Testing the textbook uncertainty estimate for a linear-plus-quartic potential on the line

(a) A particle on the line has H = −d²/dx² + V with V = x⁴/4 + 9|x| (ħ²/2m = 1). E₀ is its lowest energy among odd states. The kinetic energy here is at least (9/4)/⟨x²⟩. Let C be the minimum over s > 0 of F = 9/(4s²) + V(s). Prove or refute the claim E₀ ≥ C.
(b) As in (a), with V = x⁴/2 + 9|x|.
(c) As in (a), with V = x⁴ + 9|x|.

Bounds, including those on C, are rounded outwards (lower ones down, upper ones up). Gaps and percentages come from the rounded numbers as printed.

(a) Writing ψ = xf(|x|) makes f a radial function in 3 dimensions, with ∇²f = f″ + 2f′/x and weight x². Below, x stands for |x|.

Jensen's inequality would settle it if V were convex in x², but 9x is concave in it. Here F = s⁴/4 + 9s + 9/(4s²), and
  s²(F − 43/4) = s⁶/4 + 9s³ − 43s²/4 + 9/4 = (s − 3/4)²(s⁴/4 + 3s³/8 + 27s²/64 + 603s/64 + 25823/20736) + (157609/82944)(s − 717/794)² ≥ 0
while F(3/4) = 81/1024 + 27/4 + 4 = 11089/1024 < 10.830. So C is at most that, and at least 43/4 = 10.75.

The state f = e^(−a²x²/2) has ⟨xⁿ⁺²⟩/⟨xⁿ⟩ = (n + 3)/(2a²) and ⟨x⟩ = 2/(√π·a), and kinetic energy 3a²/2. So ⟨H⟩ = 3a²/2 + 15/(16a⁴) + 18/(√π·a), which has a minimum near a = 1.55, and a = 3/2 gives E₀ ≤ 27/8 + 5/27 + 12/√π = 769/216 + 12/√π < 10.331. That is less than C, so the claim is false.

A valid lower bound. For real W(x), integrating ‖f′ + Wf‖² by parts gives H = A†A + U, with A = d/dx + W and U = V + div W − W², where div W = W′ + 2W/x (it is enough to treat f that vanish near x = 0). As A†A ≥ 0, E₀ ≥ inf U, and a number lies under U if the difference can be written with no negative term. With W = kx² + bx + a, U = (1/4 − k²)x⁴ − 2bkx³ − (2ak + b²)x² + (−2ab + 4k + 9)x + 3b − a² + 2a/x, and inf U is largest near a = 0.189, b = 2.53 and k = −0.393. For W = −2x²/5 + 63x/25 + 1/5,
  div W = −8x/5 + 189/25 + 2/(5x) and W² = 4x⁴/25 − 252x³/125 + 3869x²/625 + 126x/125 + 1/25
  U = 9x⁴/100 + 252x³/125 − 3869x²/625 + 799x/125 + 188/25 + 2/(5x)
  x(U − 1021/100) = 9x⁵/100 + 252x⁴/125 − 3869x³/625 + 799x²/125 − 269x/100 + 2/5 = (x − 1)²[(x − 2/5)²(9x/100 + 67/250) + 2(x − 169/400)² + 43/400000] + x³/625 + 2x²/125 ≥ 0
so E₀ ≥ 1021/100 = 10.21.

So 10.210 ≤ E₀ ≤ 10.331, a gap of 1.2% of the height above the bottom of the well. Numerically (uncertified) E₀ ≈ 10.3012. On the same scale the lower bound misses it by 0.89%, and the upper by 0.29%. C ≈ 10.8108 lies above the numerical E₀ by 4.9% of that scale.

(b) Jensen's inequality would settle it if V were convex in x², but 9x is concave in it. Here F = s⁴/2 + 9s + 9/(4s²), and
  s²(F − 87/8) = s⁶/2 + 9s³ − 87s²/8 + 9/4 = (s − 3/4)²(s⁴/2 + 3s³/4 + 27s²/32 + 315s/32 + 2463/2176) + (19881/8704)(s − 79/94)² ≥ 0
while F(3/4) = 81/512 + 27/4 + 4 = 5585/512 < 10.909. So C is at most that, and at least 87/8 = 10.875.

The state f = e^(−a²x²/2) has ⟨xⁿ⁺²⟩/⟨xⁿ⟩ = (n + 3)/(2a²) and ⟨x⟩ = 2/(√π·a), and kinetic energy 3a²/2. So ⟨H⟩ = 3a²/2 + 15/(8a⁴) + 18/(√π·a), which has a minimum near a = 1.59, and a = 3/2 gives E₀ ≤ 27/8 + 10/27 + 12/√π = 809/216 + 12/√π < 10.516. That is less than C, so the claim is false.

A valid lower bound. With W = kx² + bx + a, U = (1/2 − k²)x⁴ − 2bkx³ − (2ak + b²)x² + (−2ab + 4k + 9)x + 3b − a² + 2a/x, and inf U is largest near a = 0.201, b = 2.53 and k = −0.288. For W = −x²/4 + 39x/16 + 1/4,
  div W = −x + 117/16 + 1/(2x) and W² = x⁴/16 − 39x³/32 + 1489x²/256 + 39x/32 + 1/16
  U = 7x⁴/16 + 39x³/32 − 1489x²/256 + 217x/32 + 29/4 + 1/(2x)
  x(U − 207/20) = 7x⁵/16 + 39x⁴/32 − 1489x³/256 + 217x²/32 − 31x/10 + 1/2 = (x − 1)²[(x − 1/2)²(7x/16 + 243/160) + (x − 221/640)² + 439/409600] + x⁴/80 + 11x³/1280 ≥ 0
so E₀ ≥ 207/20 = 10.35.

So 10.350 ≤ E₀ ≤ 10.516, a gap of 1.6% of the height above the bottom of the well. Numerically (uncertified) E₀ ≈ 10.4620. On the same scale the lower bound misses it by 1.1%, and the upper by 0.52%. C ≈ 10.9006 lies above the numerical E₀ by 4.2% of that scale.

(c) Jensen's inequality would settle it if V were convex in x², but 9x is concave in it. Here F = s⁴ + 9s + 9/(4s²), and
  s²(F − 2831/256) = s⁶ + 9s³ − 2831s²/256 + 9/4 = (s − 3/4)²(s⁴ + 3s³/2 + 241s²/144 + 32s/3 + 4) + s⁴/72 ≥ 0
while F(3/4) = 81/256 + 27/4 + 4 = 2833/256 < 11.067. So C is at most that, and at least 2831/256 > 11.058.

The state f = e^(−a²x²/2) has ⟨xⁿ⁺²⟩/⟨xⁿ⟩ = (n + 3)/(2a²) and ⟨x⟩ = 2/(√π·a), and kinetic energy 3a²/2. So ⟨H⟩ = 3a²/2 + 15/(4a⁴) + 18/(√π·a), which has a minimum near a = 1.65, and a = 5/3 gives E₀ ≤ 25/6 + 243/500 + 54/(5√π) < 10.746. That is less than C, so the claim is false.

A valid lower bound. With W = ax, U = x⁴ − a²x² + 9x + 3a, and inf U is largest near a = 2.86. For W = 11x/4,
  div W = 33/4 and W² = 121x²/16
  U = x⁴ − 121x²/16 + 9x + 33/4
  U − 33/4 = x⁴ − 121x²/16 + 9x = x²(x − 2)² + 4x(x − 3/2)² + 7x²/16 ≥ 0
so E₀ ≥ 33/4 = 8.25.

So 8.250 ≤ E₀ ≤ 10.746, a gap of 23% of the height above the bottom of the well. Numerically (uncertified) E₀ ≈ 10.7397. On the same scale the lower bound misses it by 23%, and the upper by 0.059%. C ≈ 11.0664 lies above the numerical E₀ by 3.0% of that scale.